Limits on short-range order in an alloy on the trellis lattice

The infinite trellis lattice has sites (0,0), (0,1), repeated with periods (2,0) and (1,2), with metric R² = x² + 3y². A fraction θ of the sites hold solute atoms (n = 1), and the rest host atoms (n = 0). Each symmetry class of pairs has a mean P = ⟨nᵢnⱼ⟩ and a Warren–Cowley parameter α = (P − θ²)/(θ − θ²).

class | R² | example | pairs per site
1 | 3 | (0,0) to (0,1) | 1/2
2 | 4 | (1,−1) to (0,0) | 1
2′ | 4 | (0,0) to (2,0) | 1
6 | 16 | (0,0) to (4,0) | 1

Bound α₆ from both sides, over all arrangements with (θ, α₁, α₂, α₂′) = (1/6, −0.1, 0.2, 0.15), (1/6, −0.1, 0.75, 0.7), (1/2, −0.9, −0.05, −0.9) or (2/5, −0.5, −0.3, −0.5).

An inequality that holds in every state of a small cluster can be averaged over all the cluster's symmetry images. That makes it a linear constraint on the moments (θ, P₁, P₂, P₂′, P₆) in any configuration, periodic or not. Below, a, b, c, … are the values on a cluster's sites, in order, and brackets give the classes of their pairs. Coexisting domains of periodic structures attain any weighted mean of their moments.

For (1/6, −0.1, 0.2, 0.15), P = (1 + 5α)/36.
Trivially P₁ ≥ 0, so α₁ ≥ −1/5. Let I be the pure host, with moments (0, 0, 0, 0, 0). Let II be solute atoms only where x + 5y ≡ 0, 1, 2, 3 mod 10 (20-site cell), with moments (2/5, 0, 0, 1/5, 0). The mixture (7/12) I + (5/12) II attains it.
On the pair a (0,0), b (0,1) [in class 1], L₁ = ⟨b(1−a)⟩ = θ − P₁ ≥ 0.
P₁ = θ − L₁ ≤ 1/6, so α₁ ≤ 1. Let III be the pure solute, with moments (1, 1, 1, 1, 1). The mixture (5/6) I + (1/6) III attains it.

Now fix α₁ = −0.1, so that P₁ = 1/72.
Trivially P₂ ≥ 0, so α₂ ≥ −1/5. Let IV be solute atoms only where x ≡ 0 mod 2 (4-site cell), with moments (1/2, 1/2, 0, 1/2, 1/2). The mixture (85/144) I + (55/144) II + (1/36) IV attains it.
On (1,−1), (0,0) [in class 2], L₂ = ⟨a(1−b)⟩ = θ − P₂ ≥ 0.
P₂ = θ − L₂ ≤ 1/6, so α₂ ≤ 1. Let V be solute atoms only where x + y ≡ 0 mod 2 (4-site cell), with moments (1/2, 0, 1/2, 1/2, 1/2). The mixture (49/72) I + (11/36) V + (1/72) III attains it.

Now fix α₂ = 0.2, so that P₁ = 1/72 and P₂ = 1/18.
Trivially P₂′ ≥ 0, so α₂′ ≥ −1/5. Let VI be solute atoms only at (0,0), (0,1), with periods (4,0), (2,4) (8-site cell), with moments (1/4, 1/4, 0, 0, 1/4). Let VII be solute atoms only where 2x + y ≡ 0, 5 mod 6 (6-site cell), with moments (1/3, 0, 0, 0, 0). Let VIII be solute atoms only where 2x − y ≡ 0, 3 mod 8 (4-site cell), with moments (1/2, 0, 1/4, 0, 1/2). The mixture (43/72) I + (1/18) VI + (1/8) VII + (2/9) VIII attains it.
On (0,0), (2,0) [in class 2′], L₃ = ⟨b(1−a)⟩ = θ − P₂′ ≥ 0.
P₂′ = θ − L₃ ≤ 1/6, so α₂′ ≤ 1. Let IX be solute atoms only where y ≡ 1 mod 2 (2-site cell), with moments (1/2, 0, 0, 1/2, 1/2). The mixture (49/72) I + (2/9) IX + (1/12) V + (1/72) III attains it.

Now fix α₂′ = 0.15, so that P₁ = 1/72, P₂ = 1/18 and P₂′ = 7/144.
Trivially P₆ ≥ 0, so α₆ ≥ −1/5. Let X be solute atoms only where x ≡ 0, 2 mod 5 (10-site cell), with moments (2/5, 2/5, 0, 1/5, 0). Let XI be solute atoms only where x + 4y ≡ 0, 1, 3, 6 mod 8 (16-site cell), with moments (1/2, 0, 3/8, 1/4, 0). The mixture (253/432) I + (5/24) VII + (5/216) II + (5/144) X + (4/27) XI attains it.
On (0,0), (4,0) [in class 6], L₄ = ⟨b(1−a)⟩ = θ − P₆ ≥ 0.
P₆ = θ − L₄ ≤ 1/6, so α₆ ≤ 1. Let XII be solute atoms only where 2x − y ≡ 3 mod 8 (4-site cell), with moments (1/4, 0, 0, 0, 1/4). The mixture (47/72) I + (1/36) XII + (5/72) IX + (2/9) VIII + (1/36) IV attains it. These bounds on α₆ span 100% of a lone pair's range, −1/5 to 1.

For (1/6, −0.1, 0.75, 0.7), P = (1 + 5α)/36, so P₁ = 1/72, P₂ = 19/144 and P₂′ = 1/8.
On the straight row a (−2,0), b (0,0), c (2,0) [ab, bc in class 2′; ac in 6], the integer N = a−b+c has ⟨N⟩ = θ and ⟨N²⟩ = 3θ − 4P₂′ + 2P₆, so N(N−1) ≥ 0 gives L₅ = θ − 2P₂′ + P₆ ≥ 0.
P₆ = 2P₂′ + L₅ − θ ≥ 1/12, so α₆ ≥ 2/5. The mixture (145/216) I + (5/108) II + (7/54) XI + (5/36) V + (1/72) III attains it.
P₆ = θ − L₄ ≤ 1/6, so α₆ ≤ 1. The mixture (49/72) I + (1/36) IX + (1/12) VIII + (7/36) V + (1/72) III attains it. These bounds on α₆ span 50% of a lone pair's range, −1/5 to 1. They rule out α₆ = 0.

For (1/2, −0.9, −0.05, −0.9), P = (1 + α)/4, so P₁ = 1/40, P₂ = 19/80 and P₂′ = 1/40.
On the sites of L₅, (a+b+c−1)(a+b+c−2) ≥ 0 gives L₆ = 1 − 3θ + 2P₂′ + P₆ ≥ 0.
P₆ = 3θ + L₆ − 1 − 2P₂′ ≥ 9/20, so α₆ ≥ 4/5. Let XIII be solute atoms only where 2x − y ≡ 0, 3, 7, 12 mod 16 (8-site cell), with moments (1/2, 0, 1/8, 1/4, 0). Let XIV be solute atoms only where 2x − y ≡ 0, 7 mod 8 (4-site cell), with moments (1/2, 1/2, 1/4, 0, 1/2). The mixture (1/10) XIII + (17/20) VIII + (1/20) XIV attains it.
P₆ = θ − L₄ ≤ 1/2, so α₆ ≤ 1. The mixture (19/20) VIII + (1/20) IV attains it. These bounds on α₆ span 10% of a lone pair's range, −1 to 1. They rule out α₆ = 0.

For (2/5, −0.5, −0.3, −0.5), P = (4 + 6α)/25, so P₁ = 1/25, P₂ = 11/125 and P₂′ = 1/25.
P₆ = 3θ + L₆ − 1 − 2P₂′ ≥ 3/25, so α₆ ≥ −1/6. The mixture (3/5) VII + (16/125) XIII + (4/25) VIII + (4/125) XI + (2/25) XIV attains it.
On a (−1,−1), b (1,−1), c (−2,0), d (0,0), e (2,0), add these lines, whose means follow the arrows:
  −2(a + b + d) → −6θ
  2(ac + ad + bd + be) → 8P₂
  2ab + cd + de → 4P₂′
  −2ce → −2P₆
Over 2⁵ states the least sum is −2, so L₇ = 1 − 3θ + 4P₂ + 2P₂′ − P₆ ≥ 0.
P₆ = 1 − 3θ + 4P₂ + 2P₂′ − L₇ ≤ 29/125, so α₆ ≤ 3/10. The mixture (8/125) XII + (63/125) VII + (44/125) VIII + (2/25) IV attains it. These bounds on α₆ span 28% of a lone pair's range, −2/3 to 1.

The searches whose results were kept took 0.03 s, with candidate clusters and inequalities already listed.